Relaxation rate of a birth–death process with division

A count n = 0, 1, 2, … rises by one at rate b(n) = 6 + 3n (inflow + division) and falls by one at rate d(n) = 0.5n(n + 1) + min(n, 1) (recombination with an excess partner + service). Bound the generator's gap Δ, with no cut-off on n.

Bounds are rounded outwards (lower ones down, upper ones up), and the constant B in Hardy's inequality is rounded up. Percentages come from the printed bounds.

For any observable f, the differences f(n+1) − f(n) decay under a tridiagonal matrix whose row n is −d(n), a(n) = b(n) + d(n+1), −b(n+1). Constants drop out, so its lowest level is Δ. A positive trial vector with successive ratios v(n) gives Chen's Barta-type bound Δ ≥ inf κ(n), κ = a(n) − d(n)/v(n−1) − b(n+1)v(n).
With v = 1, κ = n − 2 for n ≥ 1, and runs −1, −1, 0, 1, 2, 3, …. Its least value is at n = 0, and gives no bound.

From π(n+1)/π(n) = b(n)/d(n+1), the equilibrium π runs 0.0090, 0.027, 0.060, 0.104, 0.141, 0.159, 0.152, 0.126, 0.092, 0.060, 0.035, 0.019, 0.0093, 0.0043, …, with median 5. Hardy's inequality gives Δ ≥ 1/(4B), where B is the largest product of a tail's probability and the resistance Σ1/(πb) between it and the median. From the unrounded π, the largest on each side are 0.0358 × 6.55 for n ≤ 1 and 0.348 × 0.574 for n ≥ 7. So Δ ≥ 1/(4 × 0.235) ≥ 1.06.

To force κ ≥ x, take p(n) = b(n+1)v(n) from the pivots p(n) = a(n) − x − b(n)d(n)/p(n−1):
n | b | d | a | p at x = 2.67, rounded down | at 2.69, up
0 | 6 | 0 | 8 | 5.33 | 5.31
1 | 9 | 2 | 13 | 6.952 | 6.921
2 | 12 | 4 | 19 | 9.425 | 9.375
3 | 15 | 7 | 26 | 12.18 | 12.11
4 | 18 | 11 | 34 | 15.07 | 14.96
5 | 21 | 16 | 43 | 18.03 | 17.86
6 | 24 | 22 | 53 | 21.04 | 20.75
7 | 27 | 29 | 64 | 24.11 | 23.58
8 | 30 | 37 | 76 | 27.29 | 26.24
9 | 33 | 46 | 89 | 30.7 | 28.46
10 | 36 | 56 | 103 | 34.66 | 29.48
11 | 39 | 67 | 118 | 39.94 | 26.68
12 | 42 | 79 | 134 | 48.25 | 6.948
13 | 45 | 92 | 151 | – | −447.5
As p(12) ≥ b(13), continue with v = 1. Then κ(13 + j) − 2.67 ≥ j + 8.33 ≥ 0, so Δ ≥ 2.67. The pivot −447.5 shows that a finite block has a level at or below 2.69, so Δ ≤ 2.69.

The same two tests, with x optimized:
pivots kept | tail v | Δ ≥ | Δ ≤ | width over the best upper bound | seconds
3 | 1 | none | 4.52 | – | 0.02
5 | 1 | 1.10 | 3.55 | 91% | 0.02
8 | 1 | 2.39 | 2.95 | 21% | 0.02
11 | 1 | 2.655 | 2.728 | 2.7% | 0.03
14 | 1 | 2.6777 | 2.6835 | 0.22% | 0.02
16 | 1 | 2.67885 | 2.67962 | 0.029% | 0.03
19 | 1 | 2.67898 | 2.67901 | 0.0011% | 0.03

So 2.67898 ≤ Δ ≤ 2.67901, a width of 0.0011% of the upper bound. Hardy reaches 40% of that bound. The test function n has ⟨b⟩/Var n ≈ 22.96/6.331, about 1.35 times that bound (uncertified).